Testing eight moments of three qubits

X, Y, Z are Pauli matrices. Does any state have these means?
  (a) ⟨X₁X₃⟩ = −0.5, ⟨X₁Z₂⟩ = −0.4, ⟨X₂Z₃⟩ = 0.1, ⟨Y₁Y₂⟩ = 0.1, ⟨Y₁Y₃⟩ = 0.1, ⟨Z₁X₂⟩ = −0.3, ⟨Z₁Z₃⟩ = 0.1, ⟨Z₂X₃⟩ = 0.1
  (b) ⟨X₁X₃⟩ = −0.4, ⟨X₁Z₂⟩ = 0, ⟨X₂Z₃⟩ = 0.5, ⟨Y₁Y₂⟩ = −0.8, ⟨Y₁Y₃⟩ = 0.4, ⟨Z₁X₂⟩ = 0.6, ⟨Z₁Z₃⟩ = 0.6, ⟨Z₂X₃⟩ = −0.2
  (c) ⟨X₁X₃⟩ = 0, ⟨X₁Z₂⟩ = 0.2, ⟨X₂Z₃⟩ = 0.8, ⟨Y₁Y₂⟩ = 0, ⟨Y₁Y₃⟩ = −0.4, ⟨Z₁X₂⟩ = 0.4, ⟨Z₁Z₃⟩ = −0.1, ⟨Z₂X₃⟩ = −0.3
  (d) ⟨X₁X₃⟩ = 0.3, ⟨X₁Z₂⟩ = −0.5, ⟨X₂Z₃⟩ = 0.5, ⟨Y₁Y₂⟩ = −0.8, ⟨Y₁Y₃⟩ = −0.4, ⟨Z₁X₂⟩ = 0.6, ⟨Z₁Z₃⟩ = 0.6, ⟨Z₂X₃⟩ = −0.3

(a) For A = x₁ + x₂·Z₁X₂ + x₃·X₁Z₂ + x₄·X₁X₃ + x₅·Z₁Z₃ with real x, every state has ⟨A†A⟩ = xᵀMx ≥ 0. Here Mᵢⱼ is the real part of ⟨Oᵢ†Oⱼ⟩, for the operators O in A:
  M₁₁ = 1; M₁₂ = ⟨Z₁X₂⟩; M₁₃ = ⟨X₁Z₂⟩; M₁₄ = ⟨X₁X₃⟩; M₁₅ = ⟨Z₁Z₃⟩
  M₂₂ = 1; M₂₃ = ⟨Y₁Y₂⟩; M₂₄ = 0; M₂₅ = ⟨X₂Z₃⟩
  M₃₃ = 1; M₃₄ = ⟨Z₂X₃⟩; M₃₅ = 0
  M₄₄ = 1; M₄₅ = −⟨Y₁Y₃⟩
  M₅₅ = 1
With the given numbers, M = [[1, −0.3, −0.4, −0.5, 0.1], [−0.3, 1, 0.1, 0, 0.1], [−0.4, 0.1, 1, 0.1, 0], [−0.5, 0, 0.1, 1, −0.1], [0.1, 0.1, 0, −0.1, 1]]. No principal 2 × 2 minor is negative. Completing squares,
  10xᵀMx = (1/10)(−3x₁ + 10x₂ + x₃ + x₅)² + (1/10)(−5x₁ + x₃ + 10x₄ − x₅)² + (1/245)(−16x₁ + 49x₃)² + (1/245)(4x₁ + 49x₅)² + (269/49)x₁².

No square has a negative coefficient, which proves nothing by itself. But the means are those of |↑↑↑⟩ − |↑↑↓⟩ − |↑↓↑⟩ + 2|↑↓↓⟩ + 2|↓↑↑⟩ + 3|↓↓↓⟩ (with Z = 1 on ↑), of squared norm 20.

(b) With the given numbers, M = [[1, 0.6, 0, −0.4, 0.6], [0.6, 1, −0.8, 0, 0.5], [0, −0.8, 1, −0.2, 0], [−0.4, 0, −0.2, 1, −0.4], [0.6, 0.5, 0, −0.4, 1]]. Completing squares,
  10xᵀMx = (2/5)(−4x₂ + 5x₃ − x₄)² + (2/5)(5x₁ + 3x₂ − 2x₄ + 3x₅)² + (2/25)(x₂ + 10x₄ − 2x₅)² + (1/3800)(39x₂ + 152x₅)² − (73/152)x₂².

The squared forms are independent, so a negative coefficient makes xᵀMx negative for some x, and no state has these means. For example, A = 2 − 4Z₁X₂ − 3X₁Z₂ + X₁X₃ + Z₁Z₃ demands 31 − 16⟨Z₁X₂⟩ − 12⟨X₁Z₂⟩ + 4⟨X₁X₃⟩ + 4⟨Z₁Z₃⟩ + 24⟨Y₁Y₂⟩ − 8⟨X₂Z₃⟩ − 6⟨Z₂X₃⟩ − 2⟨Y₁Y₃⟩ ≥ 0, but 31 − 16·0.6 + 4·(−0.4) + 4·0.6 + 24·(−0.8) − 8·0.5 − 6·(−0.2) − 2·0.4 = −0.6.

(c) With the given numbers, M = [[1, 0.4, 0.2, 0, −0.1], [0.4, 1, 0, 0, 0.8], [0.2, 0, 1, −0.3, 0], [0, 0, −0.3, 1, 0.4], [−0.1, 0.8, 0, 0.4, 1]]. Completing squares,
  10xᵀMx = (2/5)(2x₁ + 5x₂ + 4x₅)² + (1/10)(2x₁ + 10x₃ − 3x₄)² + (1/90)(−21x₁ + 20x₄ + 18x₅)² + (1/2790)(93x₁ + 158x₄)² − (2395/558)x₄².

No state has these means: A = 2 − 3Z₁X₂ − X₁Z₂ − X₁X₃ + 3Z₁Z₃ demands 24 − 12⟨Z₁X₂⟩ − 4⟨X₁Z₂⟩ − 4⟨X₁X₃⟩ + 12⟨Z₁Z₃⟩ + 6⟨Y₁Y₂⟩ − 18⟨X₂Z₃⟩ + 2⟨Z₂X₃⟩ + 6⟨Y₁Y₃⟩ ≥ 0, but 24 − 12·0.4 − 4·0.2 + 12·(−0.1) − 18·0.8 + 2·(−0.3) + 6·(−0.4) = −0.2.

(d) With the given numbers, M = [[1, 0.6, −0.5, 0.3, 0.6], [0.6, 1, −0.8, 0, 0.5], [−0.5, −0.8, 1, −0.3, 0], [0.3, 0, −0.3, 1, 0.4], [0.6, 0.5, 0, 0.4, 1]]. Completing squares,
  10xᵀMx = (1/10)(6x₁ + 10x₂ − 8x₃ + 5x₅)² + (1/10)(3x₁ − 3x₃ + 10x₄ + 4x₅)² + (1/270)(7x₁ + 27x₃ + 52x₅)² + (1/96930)(718x₁ + 61x₅)² − (1491/359)x₅².

No state has these means: A = 2Z₁X₂ + 2X₁Z₂ + X₁X₃ − 2Z₁Z₃ demands 13 + 8⟨Y₁Y₂⟩ − 8⟨X₂Z₃⟩ + 4⟨Z₂X₃⟩ + 4⟨Y₁Y₃⟩ ≥ 0, but 13 + 8·(−0.8) − 8·0.5 + 4·(−0.3) + 4·(−0.4) = −0.2.